18 particles with the Coulomb repulsion 1/r in a periodic 2D cell

18 identical classical particles lie in a periodic cell of area 18, which is a √3 : 2 rectangle. They and their images interact by v(r) = 1/r, in a uniform neutralizing background. Enclose e₀, the least value of the energy per particle e.

Bounds, including those on the frustration, are rounded outwards (lower ones down, upper ones up) after allowing for numerical error, which can move even a round value. Gaps come from the printed bounds.

The edges are 3.948, 4.559, and the wave exp(2πik·x) with indices (n₁ n₂) has k² = q/62.354, where q = 4n₁² + 3n₂². Take Ewald's split v = s + w with s = erfc(√π r)/r, and let a hat denote the Fourier transform. Then e = b + ½ Σ s(r) + ½ Σ m ŵ(k). The first sum is over a particle's partners and images, averaged over particles, and the second over k ≠ 0, with m = |Σ exp(2πik·x)|²/324. The constant is b = [−ŝ(0) − w(0)]/2 = −2. Both sums are nonnegative, so e₀ ≥ −2.0001.

A Bravais lattice fits if its reciprocal basis has integer indices with determinant ±18. The best found are:
basis | q | first three r (partners) | ½ Σ s | ½ Σ m ŵ | e, at most
(3 −3) (4 2) | 63, 76 | 1.005 (2), 1.104 (2), 1.126 (2) | 0.0211 | 0.0211 | −1.9578
(2 4) (4 −1) | 64, 67 | 1.013 (2), 1.037 (2), 1.208 (2) | 0.0221 | 0.0221 | −1.9558
(3 3) (2 −4) | 63, 64 | 1.005 (2), 1.013 (2), 1.285 (2) | 0.0237003 | 0.0237003 | −1.9525
(3 3) (3 −3) | 63, 63 | 1.005 (4), 1.316 (2), 1.52 (2) | 0.02421 | 0.02421 | −1.9515
None of 304 numerical descents beats the first.

Following Delsarte and Yudin, move a function g(x) = Σ g_k cos(2πk·x)/18 from the first sum to the second. Both stay nonnegative if g lies below s summed over images and g_k ≥ −ŵ(k), and the bound rises by [g₀ − g(0)]/2. Linear programs find g, and Taylor bounds on boxes prove the inequality. Gaps are relative to the 0.0422 between b and the upper bound. Unused waves have g_k = 0, so their ½ Σ m ŵ is dropped, which is listed for the best trial on the same scale. The relaxed (dual) optimum can give an unused wave an impossible m ≤ −0.002, and the first with k² < 5.5 is named.
q up to | waves | lower bound | gap | dropped | violated | seconds
19 | 20 | −1.9927 | 83% | 50% | m(0 3) = −0.029 | 0.2
39 | 36 | −1.9836 | 61% | 50% | m(2 3) = −0.55 | 0.2
67 | 64 | −1.9726 | 35% | 22% | m(5 0) = −0.026 | 0.3
139 | 122 | −1.9596 | 4.3% | under 0.1% | m(3 6) = −0.068 | 0.3
208 | 194 | −1.9592 | 3.3% | under 0.1% | m(6 5) = −0.013 | 0.9
307 | 284 | −1.9592 | 3.3% | under 0.1% | m(9 1) = −0.083 | 0.8
So −1.9592 ≤ e₀ ≤ −1.9578.

Some waves of the best certificate, with m averaged over those related by symmetry (uncertified; 0 means zero within the solvers' tolerance):
indices | number | q | k | ŵ | ŵ + g_k | m, relaxed | m, trial
(0 1) | 2 | 3 | 0.219 | 2.66 | 2.68 | 0 | 0
(1 0) | 2 | 4 | 0.253 | 2.07 | 2.10 | 0 | 0
(1 1) | 4 | 7 | 0.335 | 1.20 | 1.21 | 0 | 0
(3 0) | 2 | 36 | 0.760 | 0.0748 | 0.0531 | 0 | 0
(3 1) | 4 | 39 | 0.791 | 0.0600 | 0.0379 | 0 | 0
(2 3) | 4 | 43 | 0.830 | 0.0450 | 0.0228 | 0 | 0
(0 4) | 2 | 48 | 0.877 | 0.0318 | 0.00944 | 0 | 0
(3 2) | 4 | 48 | 0.877 | 0.0318 | 0.0118 | 0 | 0
(1 4) | 4 | 52 | 0.913 | 0.0242 | 0.00531 | 0 | 0
(3 3) | 4 | 63 | 1.005 | 0.0117 | 0 | 0.26 | 0.50
(2 4) | 4 | 64 | 1.013 | 0.0110 | 0 | 0.10 | 0
(4 0) | 2 | 64 | 1.013 | 0.0110 | 0 | 0.019 | 0
(4 1) | 4 | 67 | 1.037 | 0.00904 | 0 | 0.15 | 0
(0 5) | 2 | 75 | 1.097 | 0.00545 | 0 | 0.32 | 0
(4 2) | 4 | 76 | 1.104 | 0.00512 | 0 | 0.40 | 0.50
(1 5) | 4 | 79 | 1.126 | 0.00425 | 0 | 0.29 | 0.50
(3 4) | 4 | 84 | 1.161 | 0.00312 | 0 | 0.16 | 0
(2 5) | 4 | 91 | 1.208 | 0.00204 | 0.00056 | 0 | 0
(4 3) | 4 | 91 | 1.208 | 0.00204 | 0.00043 | 0 | 0
(5 0) | 2 | 100 | 1.266 | 0.00119 | 0.00063 | 0 | 0
Over all waves, and from unrounded values, the trial's ½ Σ (ŵ + g_k) m is under 1% of the gap, and its pairs' s − g is the rest.

The infinite triangular crystal has e = −1.96052. This cell provably frustrates it, by between 0.0013 and 0.0028 per particle.